A spin-1 Coulomb problem with Rashba coupling, in an in-plane Zeeman field

In effective atomic units, H = ½p² + 3(S_xp_y − S_yp_x) − ½S_x − 1/r, with spin-1 matrices S. Enclose E, the lowest level with even parity under x → −x combined with 2S_x² − 1, in the 2D continuum.

Bounds are rounded outwards (lower ones down, upper ones up), and each ε up to which W ≥ 0 is proved is rounded down. Gaps and percentages come from the printed numbers.

Without the attraction, H₀ has the lowest band ½p² − √((3p_y − 0.5)² + (3p_x)²). At its minimum the spin lies along the field, and the energy is E₀ = −3²/2 − 0.5 = −5. Below, a label (m, spin) stands for its normalized projection on the mirror sector, so that m = 0 with +1 has the spinor (|+1⟩ + |−1⟩)/√2.

Absorbing the coupling into a matrix gauge field costs at most (9 + 9)/2, so the diamagnetic inequality gives E ≥ −2 − 9 − 0.5 = −11.5. Giving 0.195p² to the attraction puts its lowest level in this sector, n = 1/2, at −2/0.39. Then the band of H₀ − 0.195p² starts at −3²/1.22 − 0.5 = −961/122. Together, E ≥ −13.006. From above, the trial function e^(−λr) with n, m, spin = 1/2, 0, 0 has ⟨H⟩ = 0.5λ² − 2λ, and λ = 2 gives E ≤ −2.

To prove E ≥ ε, show that H − ε has no negative eigenvalue. For a share t of the kinetic energy, write H − ε = [t(p² + λ²)/2 − 1/r] + W. The bracket is diagonal in the Sturmians, which are Coulomb functions with the common exponent λ and ⟨1/r⟩ = 1. Its entries are tλn − 1, with n = radial nodes + |m| + ½, so only the first few are negative. If W ≥ 0, then W ≥ WP(PWP)⁻¹PW for any projector P (Aronszajn), and with P on a few Sturmians that leaves a finite matrix.

Now P takes all Sturmians with n ≤ N. The upper bound is Rayleigh–Ritz's in the same shells, with its own λ, and both are checked in interval arithmetic.
N | functions | λ | t | lower | upper | gap/binding | seconds, given λ
1/2 | 2 | 4.5 | 0.28 | −9.8 | −2.5 | 2.2 | 0.009
3/2 | 7 | 4 | 0.264 | −8.76 | −7.56 | 0.36 | 0.01
5/2 | 15 | 4 | 0.246 | −8.45 | −8.13 | 0.096 | 0.01
9/2 | 40 | 4 | 0.239 | −8.3305 | −8.3132 | 0.0052 | 0.02
13/2 | 77 | 4 | 0.238 | −8.32363 | −8.32274 | 2.7e-4 | 0.02
19/2 | 155 | 4 | 0.23 | −8.3232630 | −8.3232527 | 3.1e-6 | 0.03
27/2 | 301 | 4 | 0.23 | −8.323258176 | −8.323258153 | 6.9e-9 | 0.1
The binding energy obeys 3.323258153 ≤ E₀ − E ≤ 3.323258176, and relative gaps use its lower end. The earlier lower bounds fall short of the best upper one by 95.6% (diamagnetic inequality) and 141% (shared kinetic energy).

Keeping only the lowest angular momenta, at N = 13/2 and the same λ, with t searched afresh:
max abs(m) | its weight in ψ at N = 27/2 (uncertified) | lower | upper
0 | 0.5915 | −9.6 | −2.4
1 | 0.3961 | −8.402 | −8.252
2 | 0.0123 | −8.32385 | −8.3222
3 | 6.9e-5 | −8.32363 | −8.32274
4 | 3.1e-7 | −8.32363 | −8.32274

At N = 13/2 and λ = 4, a small t leaves more Sturmians with tλn < 1, and a large t makes W ≥ 0 fail sooner:
t | 1/(tλ) | W ≥ 0 is proved up to ε = | lower
0.02 | 12.5 | −5.252 | none found
0.06 | 4.17 | −5.768 | −8.3322
0.1 | 2.50 | −6.300 | −8.3263
0.238 | 1.05 | −8.310 | −8.32363
0.47 | 0.532 | −12.751 | −12.76

The best Ritz function's moments (uncertified), with the first trial's in brackets, are ⟨1/r⟩ ≈ 5.38 (4.00), ⟨r⟩ ≈ 0.346 (0.500), ⟨S_xp_y − S_yp_x⟩ ≈ −3.59 (0) and ⟨S_x⟩ ≈ 0.496 (0).

Other levels, bounded the same way:
sector | level | lower | upper | level − E ≥ | ≤
odd mirror parity | 1 | −7.1523 | −7.1521 | 1.1709 | 1.1712

The sector's lowest level of H + gS_x is concave in g, and its slope is the mean ⟨S_x⟩. So the chords between lower bounds at ±g and E ≤ −8.323258153 enclose that mean.
g | lower at g | lower at −g | mean ≥ | ≤
0.1 | −8.277227198 | −8.376059138 | 0.460 | 0.529
0.01 | −8.318329540 | −8.328254374 | 0.4928 | 0.4997
0.002 | −8.322267003 | −8.324252051 | 0.4955 | 0.4970